Thermal correlation of the spin-½ XYZ model on the two-sided comb at T = 16

The infinite two-sided comb has sites A, B and C in each cell (x). The bonds are A–A(1), A–B, A–C and their translates, where a bare letter means cell 0. Each site has Pauli matrices X, Y, Z, and H is the sum of XᵢXⱼ − 2 YᵢYⱼ + 3 ZᵢZⱼ over bonds. Bound ⟨Z₁Z₂⟩, where spin 1 is on A and spin 2 is on A(1), in any equilibrium state at temperature T = 16 that has all of H's symmetries.

Bounds are rounded outwards (lower ones down, upper ones up), unless marked "about". Gaps come from the printed numbers.

In equilibrium no local operator a can lower the free energy, which gives the energy–entropy balance ⟨a†[H,a]⟩/T ≥ ⟨a†a⟩ ln(⟨a†a⟩/⟨aa†⟩). The right side is convex, and so at least its tangent (1 + t)⟨a†a⟩ − c⟨aa†⟩ whenever c ≥ eᵗ.

Number the nearby sites 3 = A(−1), 4 = B, 5 = C, 6 = A(2), 7 = B(1), 8 = C(1). Then [H, X₁] = 4iZ₁Y₂ + 4iZ₁Y₃ + 6iY₁Z₂ + 6iY₁Z₃ + 4iZ₁Y₄ + 6iY₁Z₄ + 4iZ₁Y₅ + 6iY₁Z₅ and [H, Z₁] = −2iY₁X₂ − 2iY₁X₃ − 4iX₁Y₂ − 4iX₁Y₃ − 2iY₁X₄ − 4iX₁Y₄ − 2iY₁X₅ − 4iX₁Y₅, and so on. Symmetry, with complex conjugation, reduces the averages needed below to m₁ = ⟨Z₁Z₂⟩, m₂ = ⟨X₁X₂⟩, m₃ = ⟨Y₁Y₂⟩, m₄ = ⟨Y₁Y₄⟩, m₅ = ⟨Z₁Z₄⟩, m₆ = ⟨Y₂Y₃⟩, m₇ = ⟨Y₂Y₄⟩, m₈ = ⟨Z₂Z₃⟩, m₉ = ⟨Z₂Z₄⟩, m₁₀ = ⟨X₁X₄⟩, m₁₁ = ⟨X₂X₃⟩ and m₁₂ = ⟨X₂X₄⟩. Each inequality is scaled to whole numbers.

For a lower bound:
a = X₂ − X₁ − iY₁Z₂ + iZ₁Y₂ has ⟨a†a⟩ = 4 − 4m₁ − 4m₂ − 4m₃, ⟨aa†⟩ = 4 + 4m₁ − 4m₂ + 4m₃ and ⟨a†[H,a]⟩ = 8 − 32m₁ − 16m₂ + 8m₃ + 32m₄ − 48m₅ − 16m₆ − 32m₇ + 24m₈ + 48m₉ − 16m₁₀ + 8m₁₁ + 16m₁₂, and with t = 3/2, c = 9/2 gives 17 + 52m₁ − 18m₂ + 57m₃ + 4m₄ − 6m₅ − 2m₆ − 4m₇ + 3m₈ + 6m₉ − 2m₁₀ + m₁₁ + 2m₁₂ ≥ 0.
a = −iY₂ − X₁Z₂ − iY₁ − Z₁X₂ has ⟨a†a⟩ = 4 − 4m₁ + 4m₂ + 4m₃, ⟨aa†⟩ = 4 + 4m₁ − 4m₂ + 4m₃ and ⟨a†[H,a]⟩ = 16 − 40m₁ + 8m₂ + 32m₃ + 32m₄ − 48m₅ + 16m₆ + 32m₇ + 24m₈ + 48m₉ − 16m₁₀ − 8m₁₁ − 16m₁₂, and with t = 3/2, c = 9/2 gives 18 + 51m₁ − 55m₂ + 20m₃ + 4m₄ − 6m₅ + 2m₆ + 4m₇ + 3m₈ + 6m₉ − 2m₁₀ − m₁₁ − 2m₁₂ ≥ 0.
a = X₂ + X₁ + iY₁Z₂ + iZ₁Y₂ has ⟨a†a⟩ = 4 − 4m₁ + 4m₂ + 4m₃, ⟨aa†⟩ = 4 + 4m₁ + 4m₂ − 4m₃ and ⟨a†[H,a]⟩ = 40 − 64m₁ + 32m₂ + 56m₃ + 32m₄ − 48m₅ + 16m₆ + 32m₇ + 24m₈ + 48m₉ − 16m₁₀ − 8m₁₁ − 16m₁₂, and with t = 2, c = 15/2 gives 41 + 76m₁ + 40m₂ − 77m₃ + 4m₄ − 6m₅ + 2m₆ + 4m₇ + 3m₈ + 6m₉ − 2m₁₀ − m₁₁ − 2m₁₂ ≥ 0.
The positive operator (1 + X₁X₄)(1 − Y₁Y₄) gives 1 − m₄ + m₅ + m₁₀ ≥ 0.
Added with weights 11, 3, 9, 44, these make 654 + 1409m₁ − 3m₂ − 6m₃ + 48m₄ − 94m₅ + 2m₆ + 4m₇ + 69m₈ + 138m₉ − 2m₁₀ − m₁₁ − 2m₁₂ ≥ 0. As no m exceeds 1 in size, m₁ ≥ −1023/1409, about −0.726.

For an upper bound:
a = −iY₂ − X₁Z₂ + iY₁ + Z₁X₂ has ⟨a†a⟩ = 4 + 4m₁ + 4m₂ − 4m₃, ⟨aa†⟩ = 4 − 4m₁ − 4m₂ − 4m₃ and ⟨a†[H,a]⟩ = −32 − 56m₁ − 40m₂ + 48m₃ + 32m₄ − 48m₅ − 16m₆ − 32m₇ − 24m₈ − 48m₉ − 16m₁₀ − 8m₁₁ − 16m₁₂, and with t = 1/2, c = 5/3 gives −8 − 97m₁ − 91m₂ + 14m₃ + 12m₄ − 18m₅ − 6m₆ − 12m₇ − 9m₈ − 18m₉ − 6m₁₀ − 3m₁₁ − 6m₁₂ ≥ 0.
a = X₂ − X₁ + iY₁Z₂ − iZ₁Y₂ has ⟨a†a⟩ = 4 + 4m₁ − 4m₂ + 4m₃, ⟨aa†⟩ = 4 − 4m₁ − 4m₂ − 4m₃ and ⟨a†[H,a]⟩ = −8 − 32m₁ + 8m₃ + 32m₄ − 48m₅ + 16m₆ + 32m₇ − 24m₈ − 48m₉ − 16m₁₀ + 8m₁₁ + 16m₁₂, and with t = 1, c = 11/4 gives 5 − 42m₁ − 6m₂ − 37m₃ + 4m₄ − 6m₅ + 2m₆ + 4m₇ − 3m₈ − 6m₉ − 2m₁₀ + m₁₁ + 2m₁₂ ≥ 0.
a = −iY₂ + X₁Z₂ − iY₁ + Z₁X₂ has ⟨a†a⟩ = 4 + 4m₁ − 4m₂ + 4m₃, ⟨aa†⟩ = 4 − 4m₁ + 4m₂ + 4m₃ and ⟨a†[H,a]⟩ = −16 − 40m₁ + 8m₂ + 32m₄ − 48m₅ + 16m₆ + 32m₇ − 24m₈ − 48m₉ − 16m₁₀ + 8m₁₁ + 16m₁₂, and with t = 1, c = 11/4 gives 4 − 43m₁ + 39m₂ + 6m₃ + 4m₄ − 6m₅ + 2m₆ + 4m₇ − 3m₈ − 6m₉ − 2m₁₀ + m₁₁ + 2m₁₂ ≥ 0.
The positive operator (1 + X₁X₄)(1 − Y₁Y₄) gives 1 − m₄ + m₅ + m₁₀ ≥ 0.
The positive operator (1 + Z₂Z₃)(1 − Z₁Z₃) gives 1 − 2m₁ + m₈ ≥ 0.
Added with weights 5, 4, 12, 62, 93, these make 183 − 1355m₁ − 11m₂ − 6m₃ + 62m₄ − 124m₅ + 2m₆ + 4m₇ − 186m₉ + m₁₁ + 2m₁₂ ≥ 0. As no m exceeds 1 in size, m₁ ≤ 581/1355, about 0.429.

Imposing this for every a on k connected sites, at 12 equally spaced t up to ±1.1, with stationarity and positive density matrices on k + 1 sites, is a semidefinite program. Gaps are relative to the size of a 14-site cluster's uncertified −0.17.
k | shapes of k sites | unknown averages | m₁ ≥ | m₁ ≤ | gap | time
1 | 2 | 6 | −1.000 | 1.000 | 1176% | 0.3 s
2 | 2 | 15 | −0.428 | 0.036 | 273% | 0.2 s
3 | 3 | 123 | −0.322 | −0.060 | 154% | 3 s

At k = 3, the range is [−1.000, 1.000] without the balance inequalities, [−0.726, −0.031] with only the negative t, [−0.323, −0.054] with only the positive t, and [−0.329, −0.054] with four t up to ±0.9. Leaving out stationarity gives [−0.324, −0.059]. At other temperatures, with the t spaced to suit, it is [−0.056, −0.038] at T = 64, [−0.129, −0.060] at T = 32, [−0.692, 0.022] at T = 8 and [−0.954, 0.139] at T = 4.